Ground-state bootstrap of coupled anharmonic modes

On the whole of ℝ⁴, with ħ = 1, H = p_x² + 0.5p_y² + 0.5p_z² + 0.5p_w² + V and
  V = −0.5x² + 0.5x⁴ + 0.5y⁴ + 0.5z² + 0.5z⁴ − 2w² + 0.5w⁴ − 0.25xw² + 0.1xyzw − 0.1x²y² + 0.1xy².
Bound the ground energy E₀ on both sides.

Bounds, including derived ones, are rounded outwards (lower ones down, upper ones up). Widths, growth factors and percentages come from the printed numbers.

The ground state is invariant under (z, w) → (−z, −w) and (y, w) → (−y, −w). The partial derivatives of V are
  V_x = 2x³ − 0.2xy² + 0.1yzw + 0.1y² − 0.25w² − x
  V_y = −0.2x²y + 0.1xzw + 2y³ + 0.2xy
  V_z = 0.1xyw + 2z³ + z
  V_w = 0.1xyz + 2w³ − 0.5xw − 4w
Stationarity, ⟨[H, O]⟩ = 0, gives
  O = xp_x: ⟨p_x²⟩ = ⟨x⁴⟩ − 0.1⟨x²y²⟩ + 0.05⟨xyzw⟩ + 0.05⟨xy²⟩ − 0.125⟨xw²⟩ − 0.5⟨x²⟩
  O = yp_y: ⟨p_y²⟩ = −0.2⟨x²y²⟩ + 0.1⟨xyzw⟩ + 2⟨y⁴⟩ + 0.2⟨xy²⟩
  O = zp_z: ⟨p_z²⟩ = 0.1⟨xyzw⟩ + 2⟨z⁴⟩ + ⟨z²⟩
  O = wp_w: ⟨p_w²⟩ = 0.1⟨xyzw⟩ + 2⟨w⁴⟩ − 0.5⟨xw²⟩ − 4⟨w²⟩
  O = p_x: 2⟨x³⟩ − 0.2⟨xy²⟩ + 0.1⟨yzw⟩ + 0.1⟨y²⟩ − 0.25⟨w²⟩ − ⟨x⟩ = 0
So E₀ = ⟨ε⟩, with ε = 1.5x⁴ − 0.3x²y² + 0.3xyzw + 1.5y⁴ + 1.5z⁴ + 1.5w⁴ + 0.25xy² − 0.625xw² − x² + z² − 4w².

Every state has ⟨O†O⟩ ≥ 0, and the ground state also has ⟨O†[H, O]⟩ ≥ 0, as O cannot lower its energy. For O = ∂_x + W, with a polynomial W, these are ⟨P⟩ ≥ 0 and ⟨N⟩ ≥ 0, where
  P = 0.5xV_x + W² − W_x, N = ½V_xx − 2WV_x + W_x² + 0.5W_y² + 0.5W_z² + 0.5W_w², and likewise in the other variables, with their own ⟨p²⟩ from above as the first term of P.

From below:
  O = ∂_x + 0.2 + 0.5x + 0.2x² + 0.1y² − 0.2w²: P₁ = 1.04x⁴ − 0.06x²y² − 0.08x²w² + 0.05xyzw + 0.01y⁴ − 0.04y²w² + 0.04w⁴ + 0.2x³ + 0.15xy² − 0.325xw² − 0.17x² + 0.04y² − 0.08w² − 0.2x − 0.46
  O = ∂_y + 0.9y: P₂ = −0.2x²y² + 0.1xyzw + 2y⁴ + 0.2xy² + 0.81y² − 0.9
  O = ∂_z + 1.3z: P₃ = 0.1xyzw + 2z⁴ + 2.69z² − 1.3
  O = ∂_w + 0.2w: P₄ = 0.1xyzw + 2w⁴ − 0.5xw² − 3.96w² − 0.2
  ε − P₁ − 0.5P₂ − 0.5P₃ − 0.5P₄ = 0.46x⁴ − 0.14x²y² + 0.08x²w² + 0.1xyzw + 0.49y⁴ + 0.04y²w² + 0.5z⁴ + 0.46w⁴ − 0.2x³ − 0.05xw² − 0.83x² − 0.445y² − 0.345z² − 1.94w² + 0.2x + 1.66
This equals −1 + Σ vᵀGv, where the positive pivots of G's Gaussian elimination show that it is a sum of squares:
  v = (w², z², y², x², x, 1), G = [0.46, −0.0235, 0.02, 0.04, −0.025, −0.97; −0.0235, 0.5, 0, 0, 0, −0.1725; 0.02, 0, 0.49, −0.1005, 0, −0.2225; 0.04, 0, −0.1005, 0.46, −0.1, −0.45; −0.025, 0, 0, −0.1, 0.07, 0.1; −0.97, −0.1725, −0.2225, −0.45, 0.1, 2.66], pivots ≈ 0.46, 0.50, 0.49, 0.44, 0.047, 0.038
  v = (zw, xy), G = [0.047, 0.05; 0.05, 0.061], pivots ≈ 0.047, 0.0078
Hence E₀ ≥ −1.

From above:
  O = ∂_x + 1.7x: N₅ = −6.8x⁴ + 0.68x²y² − 0.34xyzw − 0.34xy² + 0.85xw² + 6.4x² − 0.1y² + 2.39
  O = ∂_y + 2.2y: N₆ = 0.88x²y² − 0.44xyzw − 8.8y⁴ − 0.88xy² − 0.1x² + 3y² + 0.1x + 2.42
  O = ∂_z + 2z: N₇ = −0.4xyzw − 8z⁴ − z² + 2.5
  O = ∂_w + 1.2w: N₈ = −0.24xyzw − 4.8w⁴ + 1.2xw² + 12.6w² − 0.25x − 1.28
  −ε − 0.263N₅ − 0.225N₆ − 0.281N₇ − 0.313N₈ − 0.061V_x = 0.2884x⁴ − 0.07684x²y² + 0.07594xyzw + 0.48y⁴ + 0.748z⁴ + 0.0024w⁴ − 0.122x³ + 0.04962xy² + 0.02585xw² − 0.0061yzw − 0.6607x² − 0.6548y² − 0.719z² + 0.07145w² + 0.11675x − 1.47493
This equals −2.4 + Σ vᵀGv:
  v = (w², z², y², x², x, 1), G = [0.0024, 0, 0, −0.019, 0.004125, 0.023725; 0, 0.748, −0.0285, 0, 0, −0.3595; 0, −0.0285, 0.48, −0.03842, 0.02481, −0.3274; −0.019, 0, −0.03842, 0.2884, −0.061, −0.34; 0.004125, 0, 0.02481, −0.061, 0.0193, 0.058375; 0.023725, −0.3595, −0.3274, −0.34, 0.058375, 0.92507], pivots ≈ 0.0024, 0.75, 0.48, 0.13, 0.0058, 0.036
  v = (yz, xw, w), G = [0.057, 0.03797, −0.00305; 0.03797, 0.038, 0.0088; −0.00305, 0.0088, 0.024], pivots ≈ 0.057, 0.013, 0.015
Hence E₀ ≤ 2.4.

Give weight 1 to x, y, z and w and weight 2 to each momentum. Both conditions, for all O up to a total weight, and stationarity, for products of two such O, form a semidefinite program in the moments. Its least and greatest ⟨H⟩ bound E₀, and its duals are checked exactly. The width between the bounds is relative to the zero-point energy, E₀ − min V ≈ 3.46.

constraints | free moments | lower | upper | width | seconds
⟨V⟩ with position moments only | 21 | −2.5523 | none | — | 0.03
weight 2, without ⟨O†[H, O]⟩ ≥ 0 | 20 | −0.88 | none | — | 0.04
weight 2 (19 operators) | 30 | −0.88 | 2.32 | 0.92 | 0.05
weight 3 (55 operators) | 110 | 0.76 | 1.42 | 0.19 | 0.6
weight 4 (140 operators) | 274 | 0.8994 | 1.07 | 0.049 | 23

Trial states give E₀ ≤ 0.916 (Hartree product) and E₀ ≤ 0.9042 (26 oscillator states a variable).

With constraints left out at weight 3, each bound's distance from the opposite end of the best interval, [0.8994, 0.9042], grows by the factor in brackets:

restriction | lower | upper
momenta appear in no product | 0.57 (×2.3) | 2.25 (×2.6)
no O above weight 2 mixes variables | 0.57 (×2.3) | 1.48 (×1.1)
no O of weight 3 acts on x | 0.33 (×4.0) | 1.84 (×1.8)
no O of weight 3 acts on y | 0.51 (×2.7) | 1.68 (×1.5)

The same constraints bound other means. The further columns are uncertified.

mean of | certified at weight 3 | a loose optimum at weight 2, without ⟨O†[H, O]⟩ ≥ 0 | Hartree product state
x | [0.04, 0.31] | 0.11 | 0.19
x² | [0.51, 0.65] | 0.89 | 0.57
y² | [0.350, 0.380] | 0.55 | 0.37
z² | [0.299, 0.310] | 0.39 | 0.31
w² | [0.7, 1.8] | 2.07 | 1.44
x²y² | [0.183, 0.279] | 0.49 | 0.21
z²w² | [0.22, 0.59] | 0.81 | 0.44
y²w² | [0.26, 0.72] | 1.14 | 0.53
x⁴ | [0.77, 0.99] | 0.84 | 0.83

The covariance of x² and y² is in [−0.07, 0.11], which leaves its sign open. The variance of x is at least 0.413, so the dipole sum rule makes its polarizability at least 2 × 0.413² ≥ 0.341. A Gaussian with variances 0.49, 0.35, 0.3 and 0.21, centred at (0.19, 0, 0, −1.2), gives E₀ ≤ 1.119, above the best upper bound by 6.2% of the zero-point energy.